Delsarte–Yudin bounds for 54 particles on the sphere S² with the Gaussian core exp(−12r²)

N = 54 classical particles lie on the unit sphere in ℝ³, and r is the chord between two. The energy E sums exp(−12r²) over all 1431 pairs, and E₀ is its minimum.

Bounds are rounded outwards (lower ones down, upper ones up). Gaps come from the printed bounds, and shares of the gap are rounded so that they add up.

With t = x·y = 1 − r²/2, a pair has f(t) = exp(24t − 24). The zonal polynomials of S² are P₁ = t, P₂ = (3t² − 1)/2, P₃ = (5t³ − 3t)/2, P₄ = (35t⁴ − 30t² + 3)/8, P₅ = (63t⁵ − 70t³ + 15t)/8, P₆ = (231t⁶ − 315t⁴ + 105t² − 5)/16, P₇ = (429t⁷ − 693t⁵ + 315t³ − 35t)/16, … By the addition theorem, each structure factor S_k = 1 + (1/27) Σ_pairs P_k(t) is a sum of squares. For h = Σ c_k P_k,
E = 1458 c₀ − 27 h(1) + Σ_pairs (f − h) + 27 Σ_(k≥1) c_k S_k,
so E₀ ≥ 1458 c₀ − 27 h(1) if h ≤ f and c₁, c₂, … ≥ 0.

Where should h touch f? The uniform moments are ⟨t^j⟩ = 0, 1/3, 0, 1/5, 0, 1/7, 0, 1/9, 0, … If S₁ to S_m vanished, a particle's 53 partners would have Σ t^j = 54⟨t^j⟩ − 1 = −1, 17, −1, 49/5, −1, 47/7, −1, 5, −1, … up to j = m. Rule m, the Gauss or Radau quadrature for these sums, puts w partners at each root t of a polynomial. As f's derivatives are nonnegative, its Hermite interpolant there is an h ≤ f. Each has c_k ≥ 0, and proves E₀ ≥ 27 Σ w f. The last column is the rule's own 1 + Σ w P_(m+1)(t), which no real configuration can make negative. The table skips some m, and its entries are calculated from the unrounded t and w.
m | polynomial | t (w) | f(t) | lower bound | S_(m+1)
1 | 53t + 1 | −0.019 (53) | 2.400×10⁻¹¹ | 3×10⁻⁸ | −25
2 | (t + 1)(13t − 4) | −1 (13.24), 4/13 (39.76) | 1.4×10⁻²¹, 6.082×10⁻⁸ | 6×10⁻⁵ | −28
3 | 25t² + t − 8 | −0.586 (26.45), 0.546 (26.55) | 2.9×10⁻¹⁷, 1.855×10⁻⁵ | 0.01 | −19
4 | (t + 1)(20t² − 7t − 4) | −1 (5.87), −0.305 (27.08), 0.655 (20.05) | 1.4×10⁻²¹, 2.486×10⁻¹⁴, 0.0002550 | 0.13 | −20
7 | 665t⁴ + 70t³ − 540t² − 30t + 51 | −0.865 (9.12), −0.359 (17.11), 0.303 (17.17), 0.816 (9.6) | 3.6×10⁻²⁰, 6.9×10⁻¹⁵, 5.378×10⁻⁸, 0.01216 | 3.15 | −12
9 | 609t⁵ + 105t⁴ − 630t³ − 70t² + 125t + 5 | −0.910 (6.14), −0.557 (12.41), −0.039 (14.79), 0.482 (12.62), 0.852 (7.04) | 1.2×10⁻²⁰, 5.9×10⁻¹⁷, 1.465×10⁻¹¹, 3.961×10⁻⁶, 0.02896 | 5.50 | −8.9
11 | 693t⁶ + 231t⁵ − 840t⁴ − 210t³ + 245t² + 35t − 10 | −0.938 (4.26), −0.688 (9), −0.295 (11.79), 0.154 (12.06), 0.568 (9.9), 0.866 (5.99) | 6.3×10⁻²¹, 2.6×10⁻¹⁸, 3.145×10⁻¹⁴, 1.525×10⁻⁹, 3.108×10⁻⁵, 0.04004 | 6.484 | −3.7
12 | (t + 1)(429t⁶ + 33t⁵ − 495t⁴ − 30t³ + 135t² + 5t − 5) | −1 (0.92), −0.877 (5.46), −0.606 (8.98), −0.230 (11.07), 0.190 (11.26), 0.579 (9.43), 0.867 (5.88) | 1.4×10⁻²¹, 2.7×10⁻²⁰, 1.8×10⁻¹⁷, 1.525×10⁻¹³, 3.606×10⁻⁹, 4.104×10⁻⁵, 0.04132 | 6.568 | 2.3
At m = 13, the rule has a root outside (−1, 1). Rule 12 has S₁₄ = 14, S₁₅ = −2.6, S₁₆ = −3.3, S₁₇ = 0.58, S₁₈ = 0.14.

For an explicit h of degree 7, round the nodes to −0.9, −0.9, −0.4, −0.4, 0.3, 0.3, 0.8, 0.8 (doubled where h is tangent). Calculated unrounded and shown to 5 decimals (or to one digit where that would give 0), f's divided differences are
order 0: 2×10⁻²⁰, 2×10⁻²⁰, 3×10⁻¹⁵, 3×10⁻¹⁵, 5×10⁻⁸, 5×10⁻⁸, 0.00823, 0.00823
order 1: 4×10⁻¹⁹, 5×10⁻¹⁵, 6×10⁻¹⁴, 7×10⁻⁸, 1×10⁻⁶, 0.01646, 0.19751
order 2: 1×10⁻¹⁴, 1×10⁻¹³, 1×10⁻⁷, 2×10⁻⁶, 0.03292, 0.36211
order 3: 2×10⁻¹³, 9×10⁻⁸, 2×10⁻⁶, 0.02743, 0.65839
order 4: 7×10⁻⁸, 2×10⁻⁶, 0.02286, 0.5258
order 5: 1×10⁻⁶, 0.01344, 0.41912
order 6: 0.00791, 0.23863
order 7: 0.13572
h = 2×10⁻²⁰ + (4×10⁻¹⁹)(t + 0.9) + (1×10⁻¹⁴)(t + 0.9)² + (2×10⁻¹³)(t + 0.9)²(t + 0.4) + (7×10⁻⁸)(t + 0.9)²(t + 0.4)² + (1×10⁻⁶)(t + 0.9)²(t + 0.4)²(t − 0.3) + 0.00791(t + 0.9)²(t + 0.4)²(t − 0.3)² + 0.13572(t + 0.9)²(t + 0.4)²(t − 0.3)²(t − 0.8)
= −0.00117 + 0.00093t + 0.02253t² − 0.00141t³ − 0.13208t⁴ − 0.07376t⁵ + 0.17077t⁶ + 0.13572t⁷
= 0.00432 + 0.01372 P₁ + 0.02087 P₂ + 0.02423 P₃ + 0.02304 P₄ + 0.01847 P₅ + 0.01183 P₆ + 0.00506 P₇.
Here f − h = (t + 0.9)²(t + 0.4)²(t − 0.3)²(t − 0.8)² f⁽⁸⁾(ξ)/40320 ≥ 0, h(1) = 0.1215 and E₀ ≥ 3.0.

Rule 12 violates S₁₅ ≥ 0. Linear programs go further, with h ≤ f proved in interval arithmetic.
degree | k > 12 held at S_k ≈ 0 | nearest shells t (w) with w ≥ 0.01, uncertified | lower bound | next S_k ≤ −0.002 (k ≤ 34) | seconds
15 | 15 | 0.192 (11.19), 0.58 (9.41), 0.867 (5.87) | 6.571 | S₁₆ = −5.9 | 0.07
16 | 15, 16 | 0.204 (10.71), 0.582 (9.29), 0.867 (5.86) | 6.581 | S₁₇ = −5.6 | 0.08
17 | 15, 16, 17 | 0.23 (9.24), 0.585 (9.1), 0.868 (5.84) | 6.593 | S₁₈ = −6.2 | 0.1
18 | 15, 16, 17, 18 | 0.298 (5.56), 0.591 (8.72), 0.868 (5.81) | 6.608 | S₁₉ = −5.7 | 0.1
34 | 15, 16, 17, 18, 19, 20, 21, 22, 25, 26, 30, 32, 33, 34 | 0.511 (5.18), 0.628 (5), 0.869 (5.71) | 6.644 | – | 0.3

The best of 1000 numerical descents has, numerically, the point group D3, 9 kinds of site and the Delaunay coordinations 5 (×12), 6 (×42), with t from −0.995 to 0.889. Its verified energy gives 6.644 ≤ E₀ ≤ 6.830. Relative to the upper bound, the gap is 100% at degree 1, 100% at 2, 100% at 3, 98% at 4, 54% at 7, 19% at 9, 5.1% at 11, 3.8% at 12, 3.8% at 15, 3.6% at 16, 3.5% at 17, 3.3% at 18 and 2.7% at 34.

Of the remaining gap of 0.186, Σ (f − h) supplies 43.0% (all shares are uncertified, and from unrounded values). Here the trial's pairs are assigned to the relaxed optimum's nearest shell in t, for the first 7 of 14:
r | partners, relaxed | partners, trial | share of gap
0.512 | 5.71 | 5.78 | 39.8%
0.863 | 5.00 | 5.11 | 2.4%
0.989 | 5.18 | 5.33 | 0.5%
1.260 | 8.16 | 8 | 0.2%
1.398 | 4.29 | 4.33 | under 0.1%
1.553 | 2.42 | 2.67 | under 0.1%
1.600 | 6.43 | 5.67 | under 0.1%
The S_k supply 57.0%, with 22.1% from those that the next table leaves out. Forbidding P_k at degree 34 adds the last column to the relative gap. A 0 means zero within the solvers' tolerance.
k | c_k | relaxed S_k | trial S_k | share of gap | loss
1 | 0.0411 | 0 | 0 | 0% | 97%
2 | 0.0619 | 0 | 0.00038 | 0.4% | 97%
9 | 0.0211 | 0 | 0.026 | 7.9% | 27%
10 | 0.0113 | 0 | 0.025 | 4.1% | 14%
11 | 0.00478 | 0 | 0.051 | 3.6% | 6.1%
12 | 0.00129 | 0 | 0.60 | 11.3% | 0.55%
13 | 0 | 5.8 | 5.8 | 0% | 0
14 | 0 | 5.9 | 4.1 | 0% | 0
15 | 0.000499 | 0 | 0.26 | 1.9% | 0.46%
17 | 0.00117 | 0 | 0.33 | 5.7% | 0.51%

No slack term can exceed the gap, so a ground state has every r ≥ 0.23 (by interval bounds on the last f − h; the trial's least is 0.472) and S₁ ≤ 0.186/(27c₁) ≤ 0.17, or |Σx| ≤ 3.1.